A strict-correlation bound on the ground state of four electrons hopping on 6 sites of a simple cubic lattice

A finite lattice model has four spin-½ electrons, at most two per site. The sites are A (2,0,0), B (0,0,1), C (1,0,1), D (2,0,1), E (1,1,1), F (2,1,1). The Coulomb pair energy 60/r is rounded to w = 60, 42, 35, 30, 27 at squared distances r² = 1, 2, 3, 4, 5. A pair on one site has w = 90. An attraction −w to each of A, D and E (−90 on the site itself) gives the rounded site energies v = A −185, B −99, C −162, D −192, E −167, F −162. With n_i counting the particles on site i, the Hamiltonian is Ĥ = T + Σ v_i n_i + W, where W is the total repulsion and T hops with amplitude −t = −15 along the bonds AD, BC, CD, CE, DF, EF. E₀ is its lowest eigenvalue.

Bounds are rounded outwards (lower ones down, upper ones up). Gaps come from the printed numbers.

The pair energies are
   A  B  C  D  E  F
A 90 27 42 60 35 42
B    90 60 30 42 27
C       90 60 60 42
D          90 42 60
E             90 60
F                90

Upper bounds. Without hopping, a best configuration (list of occupied sites) is AADE, with repulsion 90 + 60 + 35 + 60 + 35 + 42 = 322 and site energy −729, so E₀ ≤ −407. A trial vector from diagonalizing 225 states of least |S_z| gives E₀ ≤ −477.27, with ⟨n⟩ = A 1.21, B 0.09, C 0.47, D 0.87, E 1.00, F 0.37 (rounding makes them total 4.01). Gaps are relative to the 70.27 that hopping gains.

Lower bounds. For any potential u, Ĥ = (T + Σ (v_i + u_i) n_i) + (W − Σ u_i n_i). The first part describes free fermions, and is at least the sum of its lowest filled levels, which are rounded down here. The second is classical, and is at least its minimum over the 90 configurations.
1. Take u = 0. The filled levels sum to −2·211.93 − 2·185.79 = −795.44. The classical minimum is 233, at ABEF. So E₀ ≥ −562.44 (gap 121%).
2. Take u = −v, which leaves bare hopping. The filled levels sum to −2·33.71 − 2·12.03 = −91.48. The classical minimum is 322 − 729 = −407, at AADE (tied with ABDE, ACDE, ADDE, ADEE and ADEF). So E₀ ≥ −498.48 (gap 30%).
3. Take the mean field of the trial occupations, Σ_{j≠i} w_ij ⟨n_j⟩ + 45⟨n_i⟩, rounded and shifted: u = (36, 0, 62, 64, 35, 59). The filled levels sum to −2·159.87 − 2·144.95 = −609.64. The classical minimum is 300 − 219 = 81, at ACCF. So E₀ ≥ −528.64 (gap 73%).
4. Maximize over u, which is Kohn–Sham theory with the strictly correlated functional, and round: u = (77, 0, 63, 85, 58, 63). The filled levels sum to −2·137.55 − 2·118.03 = −511.16. The classical minimum is 236 − 220 = 16, at ABDE (tied with ACDE and ADEF). So E₀ ≥ −495.16 (gap 25%).

Before u is rounded, mixtures of the free ground states and of the classical minima share one density, A 1.00, B 0.13, C 0.54, D 1.00, E 1.00, F 0.33 (uncertified). The determinant of the filled levels is itself a trial state, with energy at most −467.8. The gap of 17.89 has two sources: the trial vector lies 5.58 above step 4's sum of levels and 12.31 above its classical minimum. Eight of the vector's likeliest configurations are
configuration | repulsion W | Σu | W − Σu above its minimum | probability
ACDE | 42 + 60 + 35 + 60 + 60 + 42 = 299 | 283 | 0 | 0.184
ADEE | 60 + 35 + 35 + 42 + 42 + 90 = 304 | 278 | 10 | 0.122
ADEF | 60 + 35 + 42 + 42 + 60 + 60 = 299 | 283 | 0 | 0.119
AACE | 90 + 42 + 35 + 42 + 35 + 60 = 304 | 275 | 13 | 0.071
ACDF | 42 + 60 + 42 + 60 + 42 + 60 = 306 | 288 | 2 | 0.060
ADDE | 60 + 60 + 35 + 90 + 42 + 42 = 329 | 305 | 8 | 0.058
AAEF | 90 + 35 + 42 + 35 + 42 + 60 = 304 | 275 | 13 | 0.048
ABDE | 27 + 60 + 35 + 30 + 42 + 42 = 236 | 220 | 0 | 0.039

Changing the hopping, with u optimized anew and each gap relative to that hopping's gain:
t | E₀ ≥, with u = 0 | E₀ ≥, best u | E₀ ≤ | gap
1 | −521.2 | −412.88 | −409.94 | 100%
3 | −522.3 | −424.63 | −417.27 | 72%
10 | −538.3 | −465.77 | −450.60 | 35%
15 | −562.5 | −495.16 | −477.27 | 25%
30 | −646.6 | −583.92 | −561.73 | 14%
100 | −1058.0 | −1004.68 | −975.58 | 5.1%